Young-diagram inequalities for an SU(3) strip with one site, one triangle and five squares per cell

For each n ∈ ℤ, the site aₙ has three states (colours), P swaps two sites, and

H = Σₙ [P(aₙ, aₙ₊₂) + P(aₙ, aₙ₊₃) + P(aₙ, aₙ₊₄)].

Bound the ground-state energy per site, e, in exact rationals.

Bounds are rounded outwards (lower ones down, upper ones up), but values after ≈ are rounded to the nearest. The gap and percentages come from the printed bounds.

Averaged over n, let x = ⟨P(aₙ, aₙ₊₂)⟩, y = ⟨P(aₙ, aₙ₊₃)⟩ and z = ⟨P(aₙ, aₙ₊₄)⟩, so that e = x + y + z. A block here is two groups of sites, with one coupling inside each and one between them. The sum P(A) of all swaps in a group equals Σ(column − row) over the boxes of its Young diagram, which has at most three rows and is written by row lengths. The swaps across are P(A; B) = P(A ∪ B) − P(A) − P(B), and α⊗β → γ gives the diagrams of A, B and A ∪ B. A block's lowest level is a linear inequality on the means, and a linear program combines these.

Single bonds give x ≥ −1, y ≥ −1 and z ≥ −1, so e ≥ −1 − 1 − 1 = −3. Such blocks of three gain nothing in x, y and z alone.

Blocks of four sites:
- P(a₁, a₂; a₄, a₅) is least for [11]⊗[2] → [211], at −2 + 1 − 1 = −2, tied with [2]⊗[11] → [211] and [2]⊗[2] → [22], so x + 2y + z ≥ −2 (the last optimum had −4).
- P(a₁, a₇; a₃, a₅) is least for [11]⊗[2] → [211], at −2 + 1 − 1 = −2, tied with [2]⊗[11] → [211] and [2]⊗[2] → [22], so x + z ≥ −1 (was −2).
Then e = (1/2)(x + 2y + z) + (1/2)(x + z) ≥ −1 − 1/2 = −3/2 = −1.5. An optimal point is x = −1/2, y = −1/2, z = −1/2. Such blocks of five gain nothing in x, y and z alone.

Blocks of six sites:
- P(a₁, a₂, a₃, a₇, a₈; a₅) is least for [32]⊗[1] → [321], at 0 − 2 = −2, tied with [41]⊗[1] → [411], so 2x + 2y + z ≥ −2 (was −5/2).
- P(a₁, a₂, a₃, a₇, a₉; a₅) is least for [32]⊗[1] → [321], at 0 − 2 = −2, tied with [41]⊗[1] → [411], so 2x + y + 2z ≥ −2 (was −5/2).
- P(a₁, a₂, a₃, a₈, a₉; a₅) is least for [32]⊗[1] → [321], at 0 − 2 = −2, tied with [41]⊗[1] → [411], so x + 2y + 2z ≥ −2 (was −5/2).
Then e = (1/5)(2x + 2y + z) + (1/5)(2x + y + 2z) + (1/5)(x + 2y + 2z) ≥ −2/5 − 2/5 − 2/5 = −6/5 = −1.2. An optimal point is x = −2/5, y = −2/5, z = −2/5.

All two-group blocks of up to six among nine consecutive sites, with 8 unknowns, stay at −6/5.

From above, take products of antisymmetrized blocks. A swap is −1 inside one, and between blocks its mean is the chance of equal colours. Periods of 1, 2, 3 and 4 sites were searched.
- Single sites, repeated every three sites: give colour 1 to a₁, colour 2 to a₂ and colour 3 to a₃. Then x = 0, y = 1 and z = 0, so e ≤ 1.
- Pairs, repeated every four sites: antisymmetrize a₁a₄ in colours {1, 2} and a₃a₆ in colours {1, 3}. Then x = 1/4, y = (−2×1 + 2×1/4)/4 = −3/8 and z = 1/2, so e ≤ 3/8 = 0.375.
- Up to three sites, repeated every three sites: antisymmetrize a₁a₃a₅ in a singlet. Then x = (−2×1 + 1/3)/3 = −5/9, y = 1/3 and z = (−1 + 2×1/3)/3 = −1/9, so e ≤ −1/3 ≈ −0.3333.

Numerically, weighted clusters of 9 sites certify e ≥ −0.990 (3 s), and a matrix-product state of bond dimension 32 certifies e ≤ −0.592 (2 s). The gap between the rational bounds −6/5 and −1/3 is 0.867, about 54% of the best upper bound's depth below the infinite-temperature energy of 1.

The matrix-product state has x = −0.415, y = −0.087 and z = −0.091 (uncertified).

With coupling J on the z bonds, e = x + y + Jz. Other blocks then matter too:
- P(a₁, a₆; a₃, a₄) is least for [11]⊗[2] → [211], at −2 + 1 − 1 = −2, tied with [2]⊗[11] → [211] and [2]⊗[2] → [22], so x + y ≥ −1.
- P(a₁, a₈; a₄, a₅) is least for [11]⊗[2] → [211], at −2 + 1 − 1 = −2, tied with [2]⊗[11] → [211] and [2]⊗[2] → [22], so y + z ≥ −1.

J | optimal x, y, z | e ≥
0 to 1/2 | 0, −1, 0 | −1
1/2 to 4/3 | −2/5, −2/5, −2/5 | −4/5 − (2/5)J
4/3 to 4 | 0, 0, −1 | −J